Weighted Anderson clusters for the spin-(½, 2) Heisenberg comb on a J₁–J₂ backbone

Each cell n ∈ ℤ has spins aₙ and bₙ of lengths ½ and 2 (ħ = 1), and

H = Σₙ [aₙ·aₙ₊₁ + 0.5 aₙ·bₙ + 2 aₙ·aₙ₊₂].

Bound the ground-state energy per cell, e, by sharing each coupling among its copies in a finite cluster, equally and then optimally.

Gaps come from the printed, rounded bounds.

If the translates of K add up to H, then e is at least K's lowest level. All bounds are verified and rounded outwards. On the consecutive sites a₁, b₁, a₂, b₂, a₃ (written a₁…a₃), equal shares give

K = (1/2) (a₁·a₂ + a₂·a₃) + (1/4) (a₁·b₁ + a₂·b₂) + 2 a₁·a₃.

The lowest sectors of K begin at −1.923 for total spin ½ (6 multiplets), −1.924 for 3/2 (8), −1.925 for 5/2 (8) and −1.927 for 7/2 (7). So e ≥ −1.927.

The lowest multiplet has ⟨a₁·a₂⟩ = 0.04 and ⟨a₂·a₃⟩ = −0.05; ⟨a₁·b₁⟩ = −0.42 and ⟨a₂·b₂⟩ = −1.50. To first order, moving part of a positive coupling to a copy with a higher mean raises the level. Optimizing and rounding gives

K = 0.5 a₁·a₂ + 0.5 a₂·a₃ + 0.5 a₁·b₁ + 2 a₁·a₃.

The lowest sectors of K begin at −1.716 for total spin ½, −1.716 for 3/2, −1.716 for 5/2 and −1.716 for 7/2. The lowest is a root of 64λ³ + 112λ² − 12λ − 27. So e ≥ −1.716. These shares leave b₂ out altogether. This cluster's −1.700 in the table below uses the shares before rounding.

Matrix-product states of bond dimension χ give e ≤ −1.168 (χ = 2), −1.305 (χ = 4), −1.310 (χ = 8), −1.316 (χ = 16), −1.318 (χ = 32) and −1.319 (χ = 48). For 6 of the 8 clusters tried, picked by their results, the table has the lower bound with equal shares, that level's total spin, and the bound with optimized shares. A gap is the distance to −1.319 as a fraction of |e| ≈ 1.319.

cluster | spins | states | equal shares | total spin | gap | optimized | gap | time
a₁…a₃ | 5 | 200 | −1.927 | 7/2 | 46% | −1.700 | 29% | 0.03 s
a₁…b₃ | 6 | 1000 | −1.840 | 3/2 | 39% | −1.700 | 29% | 0.03 s
a₁…a₄ | 7 | 2000 | −1.735 | 2 | 32% | −1.697 | 29% | 0.3 s
b₁…b₄ | 7 | 5000 | −1.840 | degenerate | 39% | −1.700 | 29% | 0.07 s
a₁…b₄ | 8 | 10000 | −1.718 | 0 | 30% | −1.697 | 29% | 3 s
a₁…a₅ | 9 | 20000 | −1.535 | ½ | 16% | −1.403 | 6.4% | 11 s

So −1.403 ≤ e ≤ −1.319. The lower bound comes from the row a₁…a₅, by a separate certificate that is not printed. On a₁…a₄ optimizing gains 0.038. With the rest kept equal, reweighting aₙ·aₙ₊₁ alone recovers 58% of the unrounded gain; aₙ·bₙ alone, 30%; aₙ·aₙ₊₂ alone, 33% (separate gains need not add up).

On a₁…a₅, the rounded shares below, listed from left to right, prove e ≥ −1.409. This cluster's −1.403 in the table above uses the shares before rounding. At the optimum, some state of the lowest level gives all copies of a term one mean. The means are uncertified.

term | copies' means at equal shares | new shares | common mean at the optimum | trial state
aₙ·aₙ₊₁ | −0.06, −0.02, 0.01, −0.06 | 0.21, 0.29, 0.29, 0.21 | −0.043 | −0.025
aₙ·bₙ | −1.28, −1.00, −0.78, −1.00 | 0, 0, 0.5, 0 | −1.098 | −1.122
aₙ·aₙ₊₂ | −0.39, −0.57, −0.53 | 1, 0, 1 | −0.405 | −0.367

With coupling J on aₙ·aₙ₊₂, the cluster a₁…a₃ has these rounded best shares. The upper bounds use χ ≤ 16.

J | equal-share bound | shares of aₙ·aₙ₊₁ | aₙ·bₙ | e ≥ | e ≤
0.5 | −0.985 | 0.58, 0.42 | 0.3, 0.2 | −0.974 | −0.911
1 | −1.239 | 0.6, 0.4 | 0.5, 0 | −1.140 | −0.988
3 | −2.659 | 0.5, 0.5 | 0.5, 0 | −2.389 | −1.700
4 | −3.400 | 0.5, 0.5 | 0.5, 0 | −3.102 | −2.107